Sturmian bounds for Li₂H₄⁹⁺ as a piece of the body-centred cubic lattice

Nuclei 1–6, of charges 1, 3, 1, 3, 1, 1, are fixed at (0,0,0), (0,2,0), (1,1,1), (1,3,1), (2,2,0) and (3,3,1), in units of 1.2/√3. An electron in ℝ³, at distances r₁, …, r₆ from them, has H = −½Δ − 1/r₁ − 3/r₂ − 1/r₃ − 3/r₄ − 1/r₅ − 1/r₆ in atomic units. We enclose its ground energy E.

Bounds are rounded outwards (lower ones down, upper ones up), and the ratios Mv/v up for E's lower bound and down for its upper one. Gaps and percentages of −E come from the printed bounds.

The point group C₂ makes the sites within {1,6}, {2,4} and {3,5} equivalent. The table gives the distances Rᵢⱼ, the potential of the other charges Zⱼ, and ⟨H⟩ (rounded up) in each nucleus's own 1s orbital. Distances, overlaps and matrices are shown rounded, but used unrounded.
site | to 1 | to 2 | to 3 | to 4 | to 5 | to 6 | Σ Zⱼ/Rᵢⱼ | 1s energy
1 | 0 | 1.39 | 1.2 | 2.30 | 1.96 | 3.02 | 5.15 | −5.07
2 | 1.39 | 0 | 1.2 | 1.2 | 1.39 | 2.30 | 5.21 | −9.69
3 | 1.2 | 1.2 | 0 | 1.39 | 1.2 | 1.96 | 6.84 | −6.15
Site 2 gives E ≤ −9.69, and merging all 10 units of charge gives E ≥ −50.

In the inner product of −½Δ + k²/2, k/rᵢ = Σₙ Pᵢₙ/n, where Pᵢₙ projects on the n² Sturmians of shell n about site i (hydrogen orbitals, all with exponent k). So H ≥ −k²/2 exactly when K = Σ ZᵢPᵢₙ/n is at most k (Birman–Schwinger). Past shell N, replacing 1/n by 1/(N+1) raises K and gives a lower bound on E, while replacing it by 0 gives an upper bound. As Σₙ Pᵢₙ = 1, either leaves a finite matrix.

For N = 1, K ≤ 5 + ½Σ ZᵢPᵢ₁, and that sum's nonzero eigenvalues are those of Mᵢⱼ = S(Rᵢⱼ)Zⱼ, with the overlap S(R) = (1+kR)e^(−kR). For a positive v, the top one lies between the least and greatest (Mv)ᵢ/vᵢ (Collatz–Wielandt). At k = 6.6, S(1.2) = 0.0032, S(1.39) = 0.0011 and the rest are under 0.0005. With v = 1 the greatest ratio is 3.016. So K ≤ 5 + 3.016/2 ≤ 6.6, and E ≥ −21.78.
For the upper bound, K ≥ Σ ZᵢPᵢ₁. At k = 3.3, S(1.2) = 0.095, S(1.39) = 0.058, S(1.96) = 0.012, S(2.30) = 0.0044 and S(3.02) = 0.00052. Here are M, with its columns summed over equivalent sites, and a v:
M | 1,6 | 2,4 | 3,5 | v | Mv/v
1 | 1.001 | 0.186 | 0.106 | 0 | –
2 | 0.062 | 3.284 | 0.152 | 5 | 3.314
3 | 0.106 | 0.456 | 1.095 | 1 | 3.376
So K reaches 3.314 ≥ 3.3, and E ≤ −5.445.

More shells, with k tuned, give these bounds in interval arithmetic. Only functions invariant under C₂ are needed, as the ground state is positive.
N | functions | tail 10/(N+1) | lower | upper | gap/(−E) | time
1 | 3 | 5 | −21.2 | −5.4 | 154% | 50 ms
2 | 15 | 10/3 | −14.4 | −6.7 | 75% | 30 ms
3 | 42 | 5/2 | −11.9 | −8.3 | 35% | 30 ms
4 | 90 | 2 | −11.1 | −9.3 | 17% | 50 ms
6 | 273 | 10/7 | −10.55 | −10.01 | 5.2% | 0.2 s
8 | 612 | 10/9 | −10.43 | −10.19 | 2.3% | 0.6 s
12 | 1950 | 10/13 | −10.369 | −10.289 | 0.78% | 8.2 s
From N = 8 to 12 the gap falls like N^−2.7. The upper bound passes site 2's −9.69 by N = 6. An uncertified Ritz calculation in 312 Gaussians gives −10.338.

A cut only misprices the weight beyond it. Here, uncertified, are the N = 12 trial state's weights ⟨Pᵢₙ⟩ in percent, the Gaussians' ⟨1/rᵢ⟩ = −∂E/∂Zᵢ, and the same derivative of the N = 2 lower bound.
site | n=1 | 2 | 3 | 4 | 5 | 6 | 7 | n>7 | ⟨1/rᵢ⟩ | at N=2
1 | 0.1 | 1.2 | 7.0 | 19.6 | 25.6 | 16.9 | 8.7 | 20.9 | 0.584 | 1.73
2 | 40.5 | 18.4 | 16.0 | 12.8 | 4.9 | 2.3 | 1.3 | 3.8 | 1.89 | 3.48
3 | 1.5 | 9.6 | 27.9 | 32.2 | 11.5 | 4.6 | 3.4 | 9.3 | 0.862 | 1.73
So ⟨−½Δ⟩ ≈ −10.34 + 2×0.584 + 6×1.89 + 2×0.862 ≈ 3.9. Cutting only some sites from 8 shells to 2 drops the lower bound from −10.43 to −11.49 for {1,6} (10% of −E), −11.41 for {2,4} (9.5%) and −11.10 for {3,5} (6.5%).

Changing the charge of {1,6}, at N = 8:
charge | E
0.25 | [−9.53, −9.36]
0.5 | [−9.83, −9.64]
0.75 | [−10.13, −9.91]
1 | [−10.43, −10.19]
1.25 | [−10.74, −10.47]
1.5 | [−11.04, −10.74]
E is concave in it, with slope −2⟨1/r₁⟩. So the chords from 1 to 0.25 and 1.5 prove 0.44 ≤ ⟨1/r₁⟩ ≤ 0.850.